Masses 1 and 5 with charges 1 and 3 in a 3D trap, at coupling 0.2

In the 3D continuum (ħ = 1), with no exchange symmetry imposed,
H = p₁²/2 + p₂²/10 + r₁²/2 + 3r₂²/2 + 0.6/r₁₂.
Bound the lowest energy E.

Final and intermediate bounds are rounded outwards (lower ones down, upper ones up), with their coefficients rounded in the safe direction. Gaps come from the printed bounds.

1. No repulsion. Dropping the positive repulsion leaves independent oscillators, so E ≥ (3/2)(1 + √15/5) ≥ 2.6618.

2. Tangents. By convexity in r², g/r ≥ 3g/(2d) − gr²/(2d³):
d = 1.5: 0.6/r₁₂ ≥ 0.6 − 0.178r₁₂²/2
The potential is then at least 0.6 + Σ Kᵢⱼrᵢ·rⱼ/2, with K = [0.822, 0.178; 0.178, 2.822].

3. A sum of squares. For symmetric B and the mass matrix M, Σ ‖(∇ⱼ + (Br)ⱼ)ψ‖²/(2mⱼ) ≥ 0 says that the kinetic energy plus r·BM⁻¹Br/2 is at least (3/2)Σ Bᵢᵢ/mᵢ. B = [0.9, 0.11; 0.11, 3.74] leaves
K − BM⁻¹B = [0.00958, −0.00328; −0.00328, 0.01238],
which is diagonally dominant, hence nonnegative. Dropping it, E ≥ 0.6 + (3/2)(0.9 + 3.74/5) = 3.072.

4. A Gaussian trial state. In exp(−r·Cr/20), ⟨pᵢ²⟩ = 0.15Cᵢᵢ, and each Cartesian component has the covariance 5C⁻¹. A component of rᵢⱼ has the variance σ² = 5(C⁻¹ᵢᵢ + C⁻¹ⱼⱼ − 2C⁻¹ᵢⱼ), and ⟨1/rᵢⱼ⟩ = √(2/π)/σ. Take C = [9, 1; 1, 37], whose leading minors are 9, 332, with C⁻¹ = [37, −1; −1, 9]/332.
Kinetic energy: 0.075(9 + 37/5) = 1.23
Trap: (15/2)(37 + 3·9)/332 ≤ 1.44579
Repulsion: √(132.8/π)·(0.6/√48) ≤ 0.56307
So E ≤ 1.23 + 1.44579 + 0.56307 ≤ 3.2389.

Result: 3.072 ≤ E ≤ 3.2389. The gap is 28.9% of the trial energy's rise above step 1, 0.5771.

Second case. With no exchange symmetry imposed,
H = p₁²/2 + p₂²/10 + r₁²/2 + 3r₂²/2 + 1.5/r₁₂.

1. No repulsion. Dropping the positive repulsion leaves independent oscillators, so E ≥ (3/2)(1 + √15/5) ≥ 2.661.

2. Tangents. By convexity in r², g/r ≥ 3g/(2d) − gr²/(2d³):
d = 1.6: 1.5/r₁₂ ≥ 1.4062 − 0.367r₁₂²/2
The potential is then at least 1.4062 + Σ Kᵢⱼrᵢ·rⱼ/2, with K = [0.633, 0.367; 0.367, 2.633].

3. A sum of squares. B = [0.78, 0.24; 0.24, 3.58] leaves
K − BM⁻¹B = [0.01308, 0.00796; 0.00796, 0.01212],
which is diagonally dominant, hence nonnegative. Dropping it, E ≥ 1.4062 + (3/2)(0.78 + 3.58/5) ≥ 3.650.

4. A Gaussian trial state. Take C = [7, 3; 3, 35], whose leading minors are 7, 236, with C⁻¹ = [35, −3; −3, 7]/236.
Kinetic energy: 0.075(7 + 35/5) = 1.05
Trap: (15/2)(35 + 3·7)/236 ≤ 1.7797
Repulsion: √(94.4/π)·(1.5/√48) ≤ 1.1869
So E ≤ 1.05 + 1.7797 + 1.1869 ≤ 4.017.

Result: 3.650 ≤ E ≤ 4.017. The gap is 27.1% of the trial energy's rise above step 1, 1.356.

Third case. With no exchange symmetry imposed,
H = p₁²/2 + p₂²/10 + r₁²/2 + 3r₂²/2 + 3/r₁₂.

1. No repulsion. As in the last case.

2. Tangents. By convexity in r², g/r ≥ 3g/(2d) − gr²/(2d³):
d = 1.8: 3/r₁₂ ≥ 2.5 − 0.515r₁₂²/2
The potential is then at least 2.5 + Σ Kᵢⱼrᵢ·rⱼ/2, with K = [0.485, 0.515; 0.515, 2.485].

3. A sum of squares. B = [0.67, 0.38; 0.38, 3.42] leaves
K − BM⁻¹B = [0.00722, 0.00048; 0.00048, 0.00132],
which is diagonally dominant, hence nonnegative. Dropping it, E ≥ 2.5 + (3/2)(0.67 + 3.42/5) = 4.531.

4. A Gaussian trial state. Take C = [6, 4; 4, 34], whose leading minors are 6, 188, with C⁻¹ = [34, −4; −4, 6]/188.
Kinetic energy: 0.075(6 + 34/5) = 0.96
Trap: (15/2)(34 + 3·6)/188 ≤ 2.0745
Repulsion: √(75.2/π)·(3/√48) ≤ 2.1186
So E ≤ 0.96 + 2.0745 + 2.1186 ≤ 5.154.

Result: 4.531 ≤ E ≤ 5.154. The gap is 25.0% of the trial energy's rise above step 1, 2.493.